Choosing moments to bound the energy of a C₁₆H₁₀ dianion with two pentagons and two heptagons in the Hubbard model

The neutral parent is C₁₆H₁₀, with the SMILES C1=CC=C2C=C3C=CC=CC4=CC(=C1)C2=C43. Its 16 carbons, numbered in that order, have one π orbital each, and the 19 bonds are 1–2–…–14, 15–16, 1–14, 4–15, 6–16, 11–16 and 13–15. The Hamiltonian is H = −t Σ hᵢⱼ + U Σ nᵢ↑nᵢ↓, where hᵢⱼ = Σσ (c†ᵢσ cⱼσ + h.c.) hops along a bond. Here t = 1 and U = 3, so energies are in units of t.

E₀ is the lowest energy of this finite lattice model with 18 π electrons. Which of nine families of constraints raise a lower bound on it most?

Bounds are rounded outwards (lower ones down, upper ones up), and in the table of candidates, shares between 1.5% and 2% are rounded down. Unless stated otherwise, gaps and percentages come from the printed numbers.

The Hückel levels are −2.570, −1.912, −1.802, −1.544, −1.247, −1, −0.494, −0.445, 0.445, 0.478, 0.714, 1.247, 1.802, 2, 2.130 and 2.199, so 18 free electrons close a shell below a gap of 0.033, at a total of −21.14. With the interaction, the best determinant found, which breaks spin symmetry with |n↑ − n↓| up to 0.60, gives E₀ ≤ −6.577, and a matrix-product state of bond dimension 200 gives E₀ ≤ −8.169. Their difference, 1.592, serves as the correlation energy.

A ground state makes the matrix ⟨A†B⟩ positive semidefinite for A, B in any list of operators, and has ⟨A†(Σnᵢ − 18)⟩ = 0, so the least ⟨H⟩ under these conditions is a lower bound. The first list has 1, cᵢσ, nᵢ, nᵢ↑nᵢ↓, cᵢ↑cᵢ↓, the spins Sᵢ and their adjoints. Averaging over spin rotations and the four permutations of the atoms that preserve H leaves 251 unknown moments, and the bound is −15.139. No state has the optimal moments found. They make atom 3 empty, single and double with probabilities p₀ = 0.000, p₁ = 1.000 and p₂ = 0.000, for which Cauchy–Schwarz limits √(⟨h₂₃⟩² + ⟨h₃₄⟩²) to √(8p₁)(√p₀ + √p₂) = 0.00, yet they have √(1.608² + 0.843²) = 1.82.

At atom 4 the equations of motion are
  [c₄↑, H] = −c₃↑ − c₅↑ − c₁₅↑ + 3n₄↓c₄↑,
  [n₄↓c₄↑, H] = 3n₄↓c₄↑ − (n₄↓c₃↑ − S⁻₄c₃↓ + c†₃↓c₄↑c₄↓) − (n₄↓c₅↑ − S⁻₄c₅↓ + c†₅↓c₄↑c₄↓) − (n₄↓c₁₅↑ − S⁻₄c₁₅↓ + c†₁₅↓c₄↑c₄↓).
They suggest some of these nine candidates, each taken together with adjoints, spin-rotated images and i ↔ j:
- Hubbard operators: nᵢ↓cᵢ↑ on the 16 atoms
- hops: Σσ c†ᵢσ cⱼσ on the 19 bonds
- triplet pairs: cᵢ↑cⱼ↑ on the 19 bonds
- spin-dressed electrons: Sᶻᵢcⱼ↑ + S⁻ᵢcⱼ↓ on the 19 bonds
- pair-dressed holes: c†ⱼ↓cᵢ↑cᵢ↓ on the 19 bonds
- assisted hops: Σσ (nᵢ,−σ − ½)c†ᵢσ cⱼσ on the 19 bonds
- distant spin dressings: Sᶻᵢcₖ↑ + S⁻ᵢcₖ↓ on the 28 pairs i, k two bonds apart
- two-site density matrices: ρ ⪰ 0 on the 19 bonds
- stationarity conditions: ⟨[H, A†B]⟩ = 0, true of any eigenstate, for A and B of the form cᵢ↑ or nᵢ↓cᵢ↑

Each round tries every candidate left. The table gives the share of the remaining gap that it closes, and the best is kept. A row ends when its family is kept, and too large means over 3500 moments. We stop after five rounds. Figures for sets whose bounds aren't printed use unrounded values.

candidate | round 1 | round 2 | round 3 | round 4 | round 5
Hubbard operators | 76%
hops | 23% | 0% | 0.1% | 0% | 2%
triplet pairs | 0% | 0% | 0% | 0% | 0.3%
spin-dressed electrons | 0% | 47%
pair-dressed holes | 35% | 1% | 2% | 2%
assisted hops | 30% | 0% | 0.1% | <0.1% | too large
distant spin dressings | 0% | 28% | 22%
two-site density matrices | 27% | 1% | 0.2% | <0.1% | 1.5%
stationarity conditions | 0% | 0.1% | 1% | 0.2% | 1.6%

round | added | moments | largest block | seconds for the kept set | E₀ ≥ | gap/correlation energy
1 | Hubbard operators | 348 | 10 | 0.2 | −9.843 | 105%
2 | spin-dressed electrons | 792 | 20 | 1.5 | −9.063 | 56%
3 | distant spin dressings | 1995 | 34 | 12 | −8.864 | 44%
4 | pair-dressed holes | 3128 | 44 | 31 | −8.848 | 43%
5 | hops | 3330 | 44 | 37 | −8.833 | 42%

The spin-dressed electrons work together with the Hubbard operators: they raise the bound by under 0.001 in round 1, but by 0.780 in round 2. Once the Hubbard operators are in, the gain from pair-dressed holes falls from 2.413 to 0.024. Leaving one family out of the final set multiplies its gap by 2.5 (Hubbard operators), 1.76 (spin-dressed electrons), 1.30 (distant spin dressings), 1.05 (pair-dressed holes) and 1.02 (hops).

Here are some uncertified moments of the optima found, beside the symmetry-averaged trial state's. Spin correlations are left out where the energy needn't fix them yet.

moment | round 1 | round 2 | round 5 | trial state
⟨n₁⟩ | 1.118 | 1.102 | 1.100 | 1.073
⟨n₃⟩ | 1.111 | 1.101 | 1.105 | 1.060
⟨n₄⟩ | 1.134 | 1.138 | 1.133 | 1.200
⟨n₅⟩ | 1.135 | 1.165 | 1.165 | 1.175
⟨n₁₅⟩ | 1.139 | 1.154 | 1.159 | 1.160
⟨n₁↑n₁↓⟩ | 0.190 | 0.188 | 0.190 | 0.176
⟨n₃↑n₃↓⟩ | 0.174 | 0.184 | 0.190 | 0.171
⟨n₄↑n₄↓⟩ | 0.220 | 0.233 | 0.234 | 0.295
⟨n₅↑n₅↓⟩ | 0.195 | 0.235 | 0.239 | 0.265
⟨n₁₅↑n₁₅↓⟩ | 0.216 | 0.245 | 0.254 | 0.268
⟨h₁₂⟩ | 1.071 | 1.036 | 1.033 | 0.800
⟨h₁,₁₄⟩ | 1.158 | 1.158 | 1.151 | 1.313
⟨h₃₄⟩ | 0.950 | 0.930 | 0.934 | 0.801
⟨h₄₅⟩ | 1.060 | 1.071 | 1.069 | 1.113
⟨h₄,₁₅⟩ | 0.865 | 0.847 | 0.836 | 0.855
⟨h₁₅,₁₆⟩ | 1.048 | 1.113 | 1.130 | 1.136
⟨S₁·S₂⟩ | – | −0.281 | −0.244 | −0.151
⟨S₁·S₁₄⟩ | – | −0.334 | −0.298 | −0.381
⟨S₃·S₄⟩ | – | −0.215 | −0.183 | −0.106
⟨S₄·S₅⟩ | – | −0.246 | −0.221 | −0.200
⟨S₄·S₁₅⟩ | – | −0.153 | −0.116 | −0.106
⟨S₁₅·S₁₆⟩ | – | −0.240 | −0.224 | −0.212

With the multipliers checked in interval arithmetic, the families kept give −8.833 ≤ E₀ ≤ −8.169. For other values of U, here is the bracket with the first list and Hubbard operators, and the share of it that one more family closes.

U | 1 | 2 | 4 | 8 | 16
E₀ ≤ | −16.282 | −11.983 | −4.709 | 6.837 | 24.869
E₀ ≥ | −16.871 | −13.162 | −6.814 | 3.641 | 21.528
hops | 0% | 0% | 0% | 0% | 0%
triplet pairs | 0% | 0% | 0% | 0% | 0%
spin-dressed electrons | 42% | 45% | 46% | 45% | 51%
pair-dressed holes | 1% | 2% | 1% | 1% | 1%
assisted hops | 0% | 0% | 0.2% | 12% | 41%
distant spin dressings | 32% | 28% | 29% | 28% | 29%
two-site density matrices | 0% | 0.1% | 3% | 18% | 45%
stationarity conditions | <0.1% | 0.1% | 0.2% | 0.3% | 0.2%